The order of the low levels of Be₃¹⁰⁺ (isosceles triangle with apex angle 90°, R = 1.25 bohr)

Two electrons move in the continuum around fixed nuclei: Be(1) and Be(3) are each a distance R from Be(2), at an angle of 90°, where R = 1.25. In atomic units Ĥ = h₁ + h₂ + 1/r₁₂, with h = −∇²/2 − 4/r_Be(1) − 4/r_Be(2) − 4/r_Be(3). Energies omit the nuclear repulsion, 2·16/1.25 + 16/1.7678 ≈ 34.651. The point group is C2v, with Be(1) at (0, 0.88, −0.29), Be(2) at (0, 0, 0.59) and Be(3) at (0, −0.88, −0.29). Levels are numbered 1¹A₁, 2¹A₁, … in each sector. How much of their order can be proved?

Bounds are rounded outwards (lower ones down, upper ones up). Gaps come from the printed numbers.

The states of h below −3.67 are counted by the eigenvalues above 1 of its Birman–Schwinger kernel. Expanding that in 1950 Sturmians, with a bound on the rest, shows that eigenvalue number 26 is at most 0.983, so there are only 25: 11×a₁ + 6×b₂ + 5×b₁ + 3×a₂. Gaussian orbitals |i⟩ approximate those, and 2×b₁ + 4×b₂ + 5×a₁ + a₂ more allow for correlation. Bounds on their residuals prove h ≥ Σ eᵢ|i⟩⟨i| − 3.67(1 − P), where P projects on all 37. These are the main ones used below, with their radius about the centre of charge, their mean inverse distance from each kind of centre (which shows where they sit) and their e:

orbital | √⟨r²⟩ | ⟨1/r_Be(1)⟩ | ⟨1/r_Be(2)⟩ | e
1a₁ | 0.726 | 1.06 | 3.30 | −14.709
1b₂ | 0.986 | 2.30 | 0.83 | −13.477
2a₁ | 0.947 | 2.02 | 1.59 | −13.314
3a₁ | 0.904 | 1.16 | 1.19 | −8.211
1b₁ | 1.0 | 0.86 | 1.13 | −8.010
2b₂ | 1.1 | 0.97 | 1.29 | −7.553
4a₁ | 1.2 | 0.92 | 1.19 | −6.821

Without repulsion a configuration has its bare energy, the sum of its e. A state with an electron outside P is only known to lie above −14.709 − 3.67 = −18.379, a ceiling on every bound from these orbitals. Bazley's projection restores part of the repulsion: by Cauchy–Schwarz, 1/r₁₂ is at least the operator that is (Q r₁₂ Q)⁻¹ on a set Q of configurations and 0 elsewhere, so that replacement lowers every level. Here Q holds all 1369 products, and the true Ĥ in the same space gives upper bounds (32 s). Each gap is relative to the level's distance below the one-electron ion at −14.695.

level | leading configuration (uncertified) | its bare energy | lower | upper | gap
1¹A₁ | (1a₁)² 78% | −14.709 − 14.709 = −29.418 | −27.975 | −27.904 | 0.54%
1³B₂ | 1a₁ 1b₂ 99% | −14.709 − 13.477 = −28.186 | −27.400 | −27.377 | 0.18%
1¹B₂ | 1a₁ 1b₂ 94% | −14.709 − 13.477 = −28.186 | −27.204 | −27.167 | 0.30%
1³A₁ | 1a₁ 2a₁ over 99% | −14.709 − 13.314 = −28.023 | −27.185 | −27.156 | 0.23%
2¹A₁ | 1a₁ 2a₁ 43% | −14.709 − 13.314 = −28.023 | −26.564 | −26.454 | 0.94%
2³B₂ | 1b₂ 2a₁ 99% | −13.477 − 13.314 = −26.791 | −26.148 | −26.129 | 0.17%
3¹A₁ | 1a₁ 2a₁ 33% | −14.709 − 13.314 = −28.023 | −25.945 | −25.812 | 1.2%
2¹B₂ | 1b₂ 2a₁ 92% | −13.477 − 13.314 = −26.791 | −24.813 | −24.582 | 2.3%
4¹A₁ | (2a₁)² 49% | −13.314 − 13.314 = −26.628 | −24.795 | −24.566 | 2.3%
2³A₁ | 1a₁ 3a₁ 98% | −14.709 − 8.211 = −22.920 | −21.971 | −21.929 | 0.58%
5¹A₁ | 1a₁ 3a₁ 94% | −14.709 − 8.211 = −22.920 | −21.833 | −21.748 | 1.2%
1³B₁ | 1a₁ 1b₁ 98% | −14.709 − 8.010 = −22.719 | −21.790 | −21.757 | 0.47%
1¹B₁ | 1a₁ 1b₁ 97% | −14.709 − 8.010 = −22.719 | −21.684 | −21.623 | 0.88%
3³B₂ | 1a₁ 2b₂ 97% | −14.709 − 7.553 = −22.262 | −21.279 | −21.239 | 0.61%
3¹B₂ | 1a₁ 2b₂ 94% | −14.709 − 7.553 = −22.262 | −21.141 | −21.055 | 1.4%
4³B₂ | 1b₂ 3a₁ 98% | −13.477 − 8.211 = −21.688 | −20.778 | −20.746 | 0.53%
3³A₁ | 1a₁ 4a₁ 73% | −14.709 − 6.821 = −21.530 | −20.715 | −20.675 | 0.67%
1¹A₂ | 1b₂ 1b₁ 88% | −13.477 − 8.010 = −21.487 | −20.704 | −20.683 | 0.35%
1³A₂ | 1b₂ 1b₁ 95% | −13.477 − 8.010 = −21.487 | −20.702 | −20.683 | 0.32%

The same calculation puts every other level at −20.668 or above, so exactly 10·1 + 9·3 = 37 states lie lower, counting each level's spin and spatial degeneracy. The proved order is 1¹A₁ < 1³B₂ < {1¹B₂, 1³A₁} < 2¹A₁ < 2³B₂ < 3¹A₁ < {2¹B₂, 4¹A₁} < 2³A₁ < {5¹A₁, 1³B₁} < 1¹B₁ < 3³B₂ < 3¹B₂ < 4³B₂ < {3³A₁, 1¹A₂, 1³A₂}, with overlapping enclosures in braces.

Separate Temple–Lehmann bounds with correlated Gaussians narrow 1¹A₁ to [−27.90811, −27.907600], 1³B₂ to [−27.378431, −27.378164], 1¹B₂ to [−27.168879, −27.168728], 2¹A₁ to [−26.46010, −26.45941], 3¹A₁ to [−25.8221, −25.8210] and 4¹A₁ to [−24.5819, −24.5802]. That sharpens the order to 1¹A₁ < 1³B₂ < {1³A₁, 1¹B₂} < 2¹A₁ < 2³B₂ < 3¹A₁ < 2¹B₂ < 4¹A₁ < 2³A₁ < {5¹A₁, 1³B₁} < 1¹B₁ < 3³B₂ < 3¹B₂ < 4³B₂ < {3³A₁, 1¹A₂, 1³A₂}.

Where one configuration makes up at least half of both a triplet and a singlet of the same symmetry, the best of these enclosures test Hund's rule. The means are those of the pure configuration in each spin:

configuration | levels | ⟨r₁₂⟩ | ⟨1/r₁₂⟩ | singlet − triplet | lower level
1a₁ 1b₂ | 1³B₂, 1¹B₂ | 1.36, 1.11 | 0.803, 1.17 | [0.209285, 0.209703] | triplet
1b₂ 2a₁ | 2³B₂, 2¹B₂ | 1.67, 0.709 | 0.643, 2.19 | [1.316, 1.566] | triplet
1a₁ 3a₁ | 2³A₁, 5¹A₁ | 1.15, 1.08 | 1.01, 1.25 | [0.096, 0.223] | triplet
1a₁ 1b₁ | 1³B₁, 1¹B₁ | 1.19, 1.09 | 0.985, 1.17 | [0.073, 0.167] | triplet
1a₁ 2b₂ | 3³B₂, 3¹B₂ | 1.13, 1.05 | 1.06, 1.30 | [0.098, 0.224] | triplet
1b₂ 1b₁ | 1³A₂, 1¹A₂ | 1.37, 1.36 | 0.839, 0.895 | [−0.021, 0.019] | undecided